Zero-point isotope shift between ¹⁹⁷Au³²S and ¹⁹⁷Au³⁴S

The ²Π state of ¹⁹⁷Au³²S, not rotating and with electron spin ignored, is modelled in cm⁻¹ on the whole line by

H = −1.56889 d²/dx² + V, V = 22640y² − 100y³ + 1200y⁴ − 400y⁵, y = 1 − e⁻ˣ < 1.

Here x = 1.6(r − 2.209) for a bond length r in Å, and the reduced mass 27.5071 u gives the kinetic coefficient K = 1.56889. V was fitted to CCSD(T)/def2-TZVPP energies from 2.01 to 2.53 Å (rms error 0.8 cm⁻¹ about its unrounded minimum) and made to keep a single well outside that range; the rounded numbers define H.

For ¹⁹⁷Au³⁴S (reduced mass 28.9716 u) V is the same and K = 1.48958. With E(K) the lowest eigenvalue, bound Δ = E(1.56889) − E(1.48958), and the rms spread of r in ¹⁹⁷Au³²S. All claims are about this model, not about experiment.

Bounds, including derived ones and any figure marked "at least", are rounded outwards (lower ones down, upper ones up). Percentages of Δ come from the printed bounds, and ⟨V⟩ is the printed upper bound less the kinetic energy.

Sturm's theorem gives V ≥ 22647(y − 9×10⁻⁶)² − 0.02, a Morse curve, so at each K used below

E(K) ≥ 0.999991√(22647K) − K/4 − 0.02.

This is 188.0818 for ¹⁹⁷Au³²S and 183.2755 for ¹⁹⁷Au³⁴S. The state exp(−px − be⁻ˣ) has kinetic energy Kp/2. For ¹⁹⁷Au³²S, p = 119.7 and b = 120.2 give 93.8980665 and ⟨V⟩ ≈ 94.2369051, so E ≤ 188.1349716, with energy variance 0.03176. For ¹⁹⁷Au³⁴S, p = 122.9 and b = 123.4 give 91.5346910 and ⟨V⟩ ≈ 91.7916321, so E ≤ 183.3263231, with energy variance 0.03268. From V ≥ 22700y² − 2, the next levels are at least 560.6 and 546.3. Temple's inequality subtracts 0.03176/372.47 and 0.03268/362.97, leaving the lower bounds 188.1348862 and 183.3262330.

Subtracting gives 4.75 ≤ Δ ≤ 4.86 with the Morse bound. But H is linear in K, so E(K) is concave, and the slope Δ/0.07931 lies between those of chords reaching a distance h further out on either side, to fictitious masses. Errors in E are then multiplied by 0.07931/h, while curvature costs more as h grows. With h = 0.06, the Morse formula gives E(1.62889) ≥ 191.6373 and E(1.42958) ≥ 179.5534, so

(191.6373 − 188.1349716)/0.06 ≤ Δ/0.07931 ≤ (183.3263231 − 179.5534)/0.06, or 4.62 ≤ Δ ≤ 4.99.

The table repeats this with three grades of bound on E, each also calculated at the fictitious masses. The last multiplies the trial state by a sextic in y (4 ms per mass), which gives [188.1349314, 188.1349315] and [183.3262764, 183.3262765] for the two real ones.

Δ from | Morse | Temple | Temple, 7 functions
subtraction | [4.75, 4.86] | [4.80856, 4.80874] | [4.8086549, 4.8086551]
h = 0.7 | [4.3, 5.7] | [4.3, 5.7] | [4.3, 5.7]
h = 0.2 | [4.58, 5.07] | [4.60, 5.05] | [4.60, 5.05]
h = 0.06 | [4.62, 4.99] | [4.70, 4.93] | [4.70, 4.93]
h = 0.01 | [4.31, 5.29] | [4.73, 4.89] | [4.73, 4.89]
h = 0.003 | [3.3, 6.3] | [4.74, 4.88] | [4.74, 4.88]

With the Morse bound, subtraction (2.3% of Δ) beats the best chords (7.7%, at h = 0.06). With Temple's, subtraction (0.0037% of Δ) beats the best chords (2.9%, at h = 0.003). With 7 functions, subtraction (4.2×10⁻⁶% of Δ) beats the best chords (2.9%, at h = 0.003). The table's best ends give 4.8086549 ≤ Δ ≤ 4.8086551 cm⁻¹. The harmonic rule √22640·(√1.56889 − √1.48958) = 4.82542 is too high by at least 0.016; less the Morse term 0.07931/4 it is 4.80559, too low by at least 0.0030.

The slope dE/dK is ⟨−d²/dx²⟩. Chords to K = 1.56889 ± 0.002, with 11 functions, put it between 59.833 and 59.872, so Heisenberg's inequality gives Var x ≥ 1/(4·59.872). In the other direction, the sum rule Σₙ(Eₙ − E₀)|x₀ₙ|² = 1.56889 gives Var x ≤ 1.56889/(E₁ − E₀). From V ≥ 22700y² − 2, E₂ ≥ 931, and Lehmann's method with 10 functions proves E₁ − E₀ ≥ 374.02. Dividing by the scale 1.6 Å⁻¹, the rms spread of r in ¹⁹⁷Au³²S lies in [4.0386, 4.0479] pm. A grid solution has 4.0436 pm, with 0.42% of the sum rule beyond n = 1 (both uncertified). The harmonic value 4.03222 pm is too low by at least 0.0063 pm.

Gaps and ratios use the printed bounds unless stated. Intermediate decimals and uncertified values are each rounded from full precision, but the Morse term is subtracted from the harmonic rule as printed.